Width of the second band of the optical lattice 2.5 cos 2x

An atom on the infinite line has H = −d²/dx² + V with V = 2.5 cos 2x, of period π, in recoil units. Bound the width of band 2, counting the lowest as 1.

Bounds are rounded outwards (lower ones down, upper ones up). Percentages, and bounds on the width for this V, come from the printed numbers.

V is even, so by Floquet theory gap n lies between the levels aₙ and bₙ that grow out of cos nx and sin nx. Band 2 runs from max(a₁, b₁) to min(a₂, b₂), and bounding all four as below shows that these are a₁ and b₂. Adding the amplitudes gives V ≥ v = −2.5.

a₁ is the lowest level among cos x, cos 3x, cos 5x, …, where
V cos x = 1.25 cos x + 1.25 cos 3x
V cos 3x = 1.25 cos x + 1.25 cos 5x
V cos 5x = 1.25 cos 3x + 1.25 cos 7x
Twice the mean of f(H − E)g, for f and g up to cos 5x, is the matrix

  [2.25 − E, 1.25, 0]
  [1.25, 9 − E, 1.25]
  [0, 1.25, 25 − E]

At E = 2.024 its pivots in Gaussian elimination (exact in sign) are 0.226, 0.0623 and −2.11. As one is negative, min–max gives a₁ < 2.024. On the omitted waves H − E ≥ q² + v − E, where q ≥ 7 is the wave number. So the Schur complement is at least the matrix minus Σ uuᵀ/(q² + v − E), with u each wave's column of couplings. For the lower bound take E = 2.023:

omitted | u | denominator
cos 7x | (0, 0, 1.25) | 49 − 2.5 − 2.023 = 44.477

The entries that change are
(3, 3): 22.977 − 1.5625/44.477 ≈ 22.9419

The pivots become 0.227, 0.0937 and 6.27. As none is negative, a₁ ≥ 2.023.

b₂ is the lowest level among sin 2x, sin 4x, sin 6x, …, where
V sin 2x = 1.25 sin 4x
V sin 4x = 1.25 sin 2x + 1.25 sin 6x
V sin 6x = 1.25 sin 4x + 1.25 sin 8x
Up to sin 6x the matrix is

  [4 − E, 1.25, 0]
  [1.25, 16 − E, 1.25]
  [0, 1.25, 36 − E]

At E = 3.871 its pivots are 0.129, 0.0166 and −62.0. As one is negative, b₂ < 3.871. For the lower bound take E = 3.87:

omitted | u | denominator
sin 8x | (0, 0, 1.25) | 64 − 2.5 − 3.87 = 57.63

The entries that change are
(3, 3): 32.13 − 1.5625/57.63 ≈ 32.1029

The pivots become 0.130, 0.111 and 18.0. As none is negative, b₂ ≥ 3.87.

So 1.846 ≤ b₂ − a₁ ≤ 1.848. With other numbers of waves in each sector:

waves | a₁ | b₂ | uncertainty/width | time
1 | [1.90, 2.26] | [3.83, 4.01] | 29% | 2 ms
2 | [2.0235, 2.0260] | [3.87061, 3.87118] | 0.17% | 2 ms
3 | [2.0238154, 2.0238188] | [3.87066110, 3.87066155] | 0.00021% | 2 ms

The width therefore lies in [1.84684230, 1.84684615], about 62% of the free value 4 − 1.

A band's Wannier function is centred on x = 0 if its two edges have the same parity, and on π/2 otherwise (Kohn, Zak). Certified with up to 24 waves, and rounded outwards:

band | bottom | top | centre
1 | a₀ ≥ −0.6813 | b₁ ≤ −0.4170 | π/2
2 | a₁ ≥ 2.0238 | b₂ ≤ 3.8707 | π/2
3 | a₂ ≥ 4.5497 | b₃ ≤ 9.0694 | π/2
4 | a₃ ≥ 9.1284 | b₄ ≤ 16.0513 | π/2

Changing one amplitude:

amplitude of cos 2x | width of band 2
0.625 | [2.69, 2.70]
1.25 | [2.39, 2.40]
2.5 | [1.84, 1.85]
5 | [0.996, 0.997]